Weighted clusters for the SU(3) Heisenberg model on a modulated triangular lattice, J = (1, 1, 0.4, 0.6)

SU(3) spins, each with three colours, sit on an infinite triangular lattice with a periodic pattern of couplings. Its 2D cell has four sites (A1 to A4), and A3(1,1) is A3 shifted by (1,1) cells. Each cell's twelve bonds form four symmetry classes:
class 1, J₁ = 1: A1–A4, A2–A3(1,1) (making dimers)
class 2, J₂ = 1: A1–A2, A1–A2(−1,0), A3–A4, A3–A4(−1,0) (making chains)
class 3, J₃ = 0.4: A1–A4(−1,0), A2–A3(0,1) (making dimers)
class 4, J₄ = 0.6: A1–A3, A1–A3(0,1), A2–A4, A2–A4(0,1) (making chains)
H = Σ J Pᵢⱼ counts each bond once. Pᵢⱼ swaps two sites' colours. Bound the ground-state energy per site, e.

Bounds are rounded outwards (lower ones down, upper ones up). Unless stated otherwise, gaps and percentages come from the printed numbers.

Let p₁, p₂, p₃, p₄ be the means of ⟨P⟩ over each class. Then e = 0.5 p₁ + p₂ + 0.2 p₃ + 0.6 p₄. The contents of Young diagrams with at most three rows show p₁ + 2p₂ + p₃ ≥ −2 on a four-arm star (A1, A2, A4, A2(−1,0), A4(−1,0)) and p₁ + 2p₂ + 2p₄ ≥ −2 on a five-arm star (A1, A2, A3, A4, A2(−1,0), A3(0,1)). Multiplying by 0.2 and 0.3 and summing gives e ≥ −1.0000.

Any state bounds e from above. These repeat a unit along the given cell vectors, perhaps with commuting or disjoint gates on top, so that interval arithmetic can evaluate them on the infinite lattice.
optimized unit | repeated by | e ≤
twelve unentangled spins | (1,0) (0,3) | 10⁻⁶
two 6-site clusters | (1,0) (0,3) | −0.4252
two 6-site clusters joined by four 3-site gates | (1,0) (0,3) | −0.4998

For Anderson's cluster bound, spread one cell's total couplings, 2 for p₁, 4 for p₂, 0.8 for p₃ and 2.4 for p₄, over the matching terms in a cluster, to make an operator W. Averaged over its symmetry copies, ⟨W⟩ = 4e in the ground state, so e ≥ λ/4 for its lowest eigenvalue λ. The weights can be tuned, and other terms added with weights that cancel over equivalent places, since neither changes that average. These are five of 38 clusters tried with tuned weights, each the best trade-off of bound and simplicity in its size range, except III, picked as a weaker contrast:
I, A1 with five of its six neighbours: A1, A3, A4(−1,0), A4, A2, A2(−1,0)
II, A1 with its six neighbours and one further site: A1, A3, A4(−1,0), A4, A2, A2(−1,0), A3(0,1), A1(−1,0)
III, a class-3 bond with six of its eight neighbours: A1, A4(−1,0), A3, A2(−1,0), A4, A1(−1,0), A3(0,1), A2(−1,−1)
IV, a triangle with six of its nine neighbours: A1, A3, A4, A2, A2(0,−1), A1(1,0), A3(1,0), A4(−1,0), A2(−1,0)
V, A1 with its six neighbours and four further sites: A1, A3, A4(−1,0), A4, A2, A2(−1,0), A3(0,1), A1(1,0), A2(0,−1), A3(1,0), A2(−1,−1)

The table has certified lower bounds on e, with the number of free weights in brackets. The gap is from a row's best bound to the best trial state's energy, relative to 1.2665, that state's depth below the infinite-temperature energy 23/30.
cluster | sites | bonds by class | equal weights | tuned weights | added pair terms | added three-site terms | gap | seconds
I | 6 | 1+4+1+3 | −1.1679 | −0.9829 (5) | −0.9826 (6) | −0.9634 (11) | 37% | 0.3
II | 8 | 3+5+2+4 | −1.0336 | −0.8451 (10) | −0.8326 (15) | −0.8200 (36) | 25% | 2
III | 8 | 4+4+1+4 | −0.9735 | −0.9462 (3) | −0.9415 (5) | −0.9354 (9) | 34% | 0.6
IV | 9 | 2+6+3+5 | −1.0137 | −0.8270 (12) | −0.8133 (21) | −0.7994 (60) | 24% | 4
V | 11 | 4+6+4+7 | −1.0877 | −0.8051 (17) | −0.7873 (35) | not run | 23% | 28
On V, tuned weights close 48% of the gap from −1.0877 and added pair terms 3.0%.

Number the sites of IV from 1 to 9. Each row's terms share its weight evenly.
for | terms | equal weight | mean in a ground state of that W | tuned weight
p₁ | 1–3 | 1 | −0.596 | 1.9
p₁ | 5–7 | 1 | −0.975 | 0.1
p₂ | 1–4 | 2/3 | −0.836 | 0.398
p₂ | 1–9 | 2/3 | −0.264 | 0.516
p₂ | 2–3 | 2/3 | −0.215 | 1.393
p₂ | 2–8 | 2/3 | −0.930 | 0.169
p₂ | 3–7 | 2/3 | −0.256 | 1.359
p₂ | 4–6 | 2/3 | −0.638 | 0.165
p₃ | 1–8 | 4/15 | 0.356 | 0.08
p₃ | 2–5 | 4/15 | 0.240 | 0.061
p₃ | 3–6 | 4/15 | 0.849 | 0.659
p₄ | 1–2 | 0.48 | 0.568 | 0.246
p₄ | 3–4 | 0.48 | −0.315 | 0.98
p₄ | 3–5 | 0.48 | −0.406 | 0.98
p₄ | 6–7 | 0.48 | −0.584 | 0.107
p₄ | 8–9 | 0.48 | −0.882 | 0.087
Equal weights let p₄ be −0.882 on 8–9 but 0.568 on the equivalent 1–2. Tuning gives these two terms the weights 0.087 and 0.25, and both means become −0.218 in a mixture of the tuned W's lowest states. For the Young diagrams [4,3,2], [3,3,3], [4,4,1], [5,2,2], [5,3,1], W's lowest levels are −3.3080, −3.3078, −3.2798, −3.1984, −3.1895, and no other sector goes below the least of them. With these rounded weights, interval Cholesky factorization proves W ≥ −3.3080, so e ≥ −0.8270.

That optimum still tells apart operators that the lattice makes equivalent. Added terms equalize the sets (a), (b) and (c) in turn, each the best of up to four tried, using six of the nine further free weights.
set | added terms | mean just before its turn | weight
(a) | P on 1–6 | 0.795 | 0.151
(a) | P on 2–7 | 0.814 | 0.078
(a) | P on 3–8 | 0.723 | −0.095
(a) | P on 4–9 | 0.509 | −0.134
(b) | P on 1–5 | 0.757 | −0.191
(b) | P on 5–6 | 0.917 | 0.191
(c) | P on 2–6 | 0.150 | 0.066
(c) | P on 4–8 | −0.124 | −0.047
(c) | P on 5–8 | −0.309 | −0.019
The 16 earlier weights are now 1.865, 0.135, 0.567, 0.626, 1.231, 0.122, 1.25, 0.204, 0.003, 0.037, 0.76, 0.311, 0.885, 0.976, 0.169, 0.059. With this rounding, W ≥ −3.2617, so e ≥ −0.8155, a gain of 0.0115. With unrounded weights, the three steps bring 30%, 47% and 23% of the gain. The table's −0.8133 comes from a separate certificate, with all 21 free weights tuned to seven decimals.

The best lower bound is the table's entry for V with added pair terms, whose certificate isn't printed. So −0.7873 ≤ e ≤ −0.4998, which is 0.4998 to 0.7873 below the unentangled state's 0. Diagonalizing 8 sites with periods (1,1) (1,−1) gives an uncertified −0.4709, which the upper bound rules out for the infinite lattice.
uncertified mean | optimum of cluster V | best trial state | difference × coefficient in e
p₁ | −0.5865 | −0.5932 | −0.0034
p₂ | −0.3865 | −0.2346 | 0.1519
p₃ | 0.0630 | 0.2581 | 0.0390
p₄ | −0.2002 | −0.0338 | 0.0998
The last column adds up to 0.2873, which differs from cluster V's gap of 0.2875 owing to rounding.

Retuning cluster IV, without added terms, at other values of J₃ gives these bounds, beside its uncertified means:
J₃ | e ≥ | p₁ | p₂ | p₃ | p₄
−0.2 | −0.9519 | −0.55 | −0.46 | 0.78 | −0.24
0 | −0.8799 | −0.58 | −0.46 | 0.62 | −0.21
0.2 | −0.8386 | −0.65 | −0.40 | 0.23 | −0.22
0.6 | −0.8329 | −0.57 | −0.38 | −0.14 | −0.21
0.8 | −0.8555 | −0.48 | −0.37 | −0.30 | −0.20
1.2 | −0.9367 | −0.33 | −0.38 | −0.49 | −0.17